Shooting with a truncated series for a Coulomb-plus-quadratic potential in two dimensions

(a) A particle in two dimensions has H = −∇² + V with V = 2r² − 6/r (ħ²/2m = 1). E₀ is its lowest energy with angular momentum ℓ = 2. Enclose E₀ with a few terms of a Taylor series.
(b) As in (a), with V = 2r² − 10/r.
(c) As in (a), with V = 2r² − 16/r.

Bounds are rounded outwards (lower ones down, upper ones up). Gaps and percentages come from the rounded numbers as printed.

(a) Writing ψ = r²e^(2iθ)f(r) makes f a radial function in 6 dimensions, with ∇²f = f″ + 5f′/r and weight r⁵.

Solve (H − E)Pφ = 0 by a series P = Σcₙrⁿ with c₀ = 1, and cut it off, leaving (H − E)Pφ = Rφ. If P > 0 and R ≥ 0, Barta's inequality gives E₀ ≥ E. If R ≤ 0 up to a first zero of P, then Pφ cut off there is a trial state, and E₀ ≤ E.

With E = 2 and φ = e^(−3r), n(n + 4)cₙ = (6n + 3)cₙ₋₁ − 11cₙ₋₂ + 2cₙ₋₄. So c₁ = 9/5 and c₂ = (27 − 11)/12 = 4/3. Stopping there,
  P = 4r²/3 + 9r/5 + 1 > 0
  R = 8r⁴/3 + 18r³/5 − 38r²/3 + 41r/5 = r(r − 1)²(8r/3 + 41/5) + 11r³/15 + 16r²/15 ≥ 0
so E₀ ≥ 2.

With E = 5 and φ = e^(−5r/2), n(n + 4)cₙ = (5n + 3/2)cₙ₋₁ − (45/4)cₙ₋₂ + 2cₙ₋₄. So c₁ = (13/2)/5 = 13/10, c₂ = (299/20 − 45/4)/12 = 37/120 and c₃ = (407/80 − 117/8)/21 = −109/240. Stopping there,
  P(3) = 1 + 39/10 + 111/40 − 981/80 < 0
  −R = 109r⁵/120 − 37r⁴/60 − 2467r³/320 + 337r²/30 = r²(r − 2)²(109r/120 + 83/30) + (1/4)r²(r − 53/96)² + 3335r²/36864 ≥ 0 up to r = 3
so E₀ ≤ 5.

With E = 4 and φ = e^(−3r), n(n + 4)cₙ = (6n + 3)cₙ₋₁ − 13cₙ₋₂ + 2cₙ₋₄. So c₁ = 9/5, c₂ = (27 − 13)/12 = 7/6, c₃ = (49/2 − 117/5)/21 = 11/210 and c₄ = (99/70 − 91/6 + 2)/32 = −617/1680. Stopping there,
  P(3) = 1 + 27/5 + 21/2 + 99/70 − 16659/560 < 0
  −R = 617r⁶/840 − 11r⁵/105 − 11941r⁴/1680 + 15457r³/1680 = r³(r − 2)²(617r/840 + 11/6) + r³(r − 217/160)² + 14971r³/537600 ≥ 0 up to r = 3
so E₀ ≤ 4.

So 2.00 ≤ E₀ ≤ 4.00, a gap of 34% of the kinetic energy (5.95). Numerically (uncertified) E₀ ≈ 3.273. On the same scale the lower bound misses it by 21%, and the upper bounds 5.00 and 4.00 by 29% and 12%.

(b) With E = −3/2 and φ = e^(−7r/2), n(n + 4)cₙ = (7n + 1/2)cₙ₋₁ − (43/4)cₙ₋₂ + 2cₙ₋₄. So c₁ = (15/2)/5 = 3/2 and c₂ = (87/4 − 43/4)/12 = 11/12. Stopping there,
  P = 11r²/12 + 3r/2 + 1 > 0
  R = 11r⁴/6 + 3r³ − 377r²/48 + 43r/12 = (11/6)r²(r − 2/3)² + (49/9)r(r − 535/672)² + 10991r/82944 ≥ 0
so E₀ ≥ −3/2 = −1.5.

With E = 0 and φ = e^(−3r), n(n + 4)cₙ = (6n − 1)cₙ₋₁ − 9cₙ₋₂ + 2cₙ₋₄. So c₁ = 5/5 = 1, c₂ = (11 − 9)/12 = 1/6 and c₃ = (17/6 − 9)/21 = −37/126. Stopping there,
  P(3) = 1 + 3 + 3/2 − 111/14 < 0
  −R = 37r⁵/63 − r⁴/3 − 65r³/14 + 394r²/63 = r²(r − 2)²(37r/63 + 64/63) + r²(r − 41/28)² + 109r²/2352 ≥ 0 up to r = 3
so E₀ ≤ 0.

With E = −1/3 and φ = e^(−7r/2), n(n + 4)cₙ = (7n + 1/2)cₙ₋₁ − (143/12)cₙ₋₂ + 2cₙ₋₄. So c₁ = (15/2)/5 = 3/2, c₂ = (87/4 − 143/12)/12 = 59/72, c₃ = (2537/144 − 143/8)/21 = −37/3024 and c₄ = (−703/2016 − 8437/864 + 2)/32 = −3067/12096. Stopping there,
  P(3) = 1 + 9/2 + 59/8 − 37/112 − 9201/448 < 0
  −R = 3067r⁶/6048 + 37r⁵/1512 − 676469r⁴/145152 + 424961r³/72576 = r³(r − 2)²(3067r/6048 + 199/189) + r³(r − 5/4)² + 3307r⁴/145152 + 5897r³/72576 ≥ 0 up to r = 3
so E₀ ≤ −1/3 < −0.33.

So −1.50 ≤ E₀ ≤ −0.33, a gap of 15% of the kinetic energy (7.97). Numerically (uncertified) E₀ ≈ −0.873. On the same scale the lower bound misses it by 7.9%, and the upper bounds 0.00 and −0.33 by 11% and 6.8%.

(c) With E = −35/4 and φ = e^(−9r/2), n(n + 4)cₙ = (9n − 5/2)cₙ₋₁ − (23/2)cₙ₋₂ + 2cₙ₋₄. So c₁ = (13/2)/5 = 13/10 and c₂ = (403/20 − 23/2)/12 = 173/240. Stopping there,
  P = 173r²/240 + 13r/10 + 1 > 0
  R = 173r⁴/120 + 13r³/5 − 3019r²/480 + 1301r/480 = r(r − 2/3)²(173r/120 + 2875/1152) + (1297/640)r(r − 8/9)² ≥ 0
so E₀ ≥ −35/4 = −8.75.

With E = −26/3 and φ = e^(−3r), n(n + 4)cₙ = (6n − 7)cₙ₋₁ − (1/3)cₙ₋₂ + 2cₙ₋₄. So c₁ = (−1)/5 = −1/5, c₂ = (−1 − 1/3)/12 = −1/9, c₃ = (−11/9 + 1/15)/21 = −52/945 and c₄ = (−884/945 + 1/27 + 2)/32 = 347/10080. Stopping there,
  P = 347r⁴/10080 − 52r³/945 − r²/9 − r/5 + 1 = (r − 7/3)²(347r²/10080 + 1597r/15120 + 9/49) + 6791r²/635040 + 11171r/136080 > 0
  R = 347r⁶/5040 − 104r⁵/945 − 7067r⁴/30240 + 1063r³/2592 = (347/5040)r⁴(r − 2)² + (125/756)r³(r − 31/20)² + r⁴/288 + 467r³/36288 ≥ 0
so E₀ ≥ −26/3 > −8.67.

With E = −25/3 and φ = e^(−7r/2), n(n + 4)cₙ = (7n − 11/2)cₙ₋₁ − (47/12)cₙ₋₂ + 2cₙ₋₄. So c₁ = (3/2)/5 = 3/10, c₂ = (51/20 − 47/12)/12 = −41/360 and c₃ = (−1271/720 − 47/40)/21 = −2117/15120. Stopping there,
  P(3) = 1 + 9/10 − 41/40 − 2117/560 < 0
  −R = 2117r⁵/7560 + 41r⁴/180 − 208363r³/181440 + 1331r²/1890 = r²(r − 1)²(2117r/7560 + 5011/7560) + (1/8)r²(r − 1/2)² + 4037r³/181440 + 307r²/30240 ≥ 0 up to r = 3
so E₀ ≤ −25/3 < −8.33.

So −8.67 ≤ E₀ ≤ −8.33, a gap of 2.6% of the kinetic energy (13.1). Numerically (uncertified) E₀ ≈ −8.517. On the same scale the lower bounds −8.75 and −8.67 miss it by 1.8% and 1.2%, and the upper by 1.4%.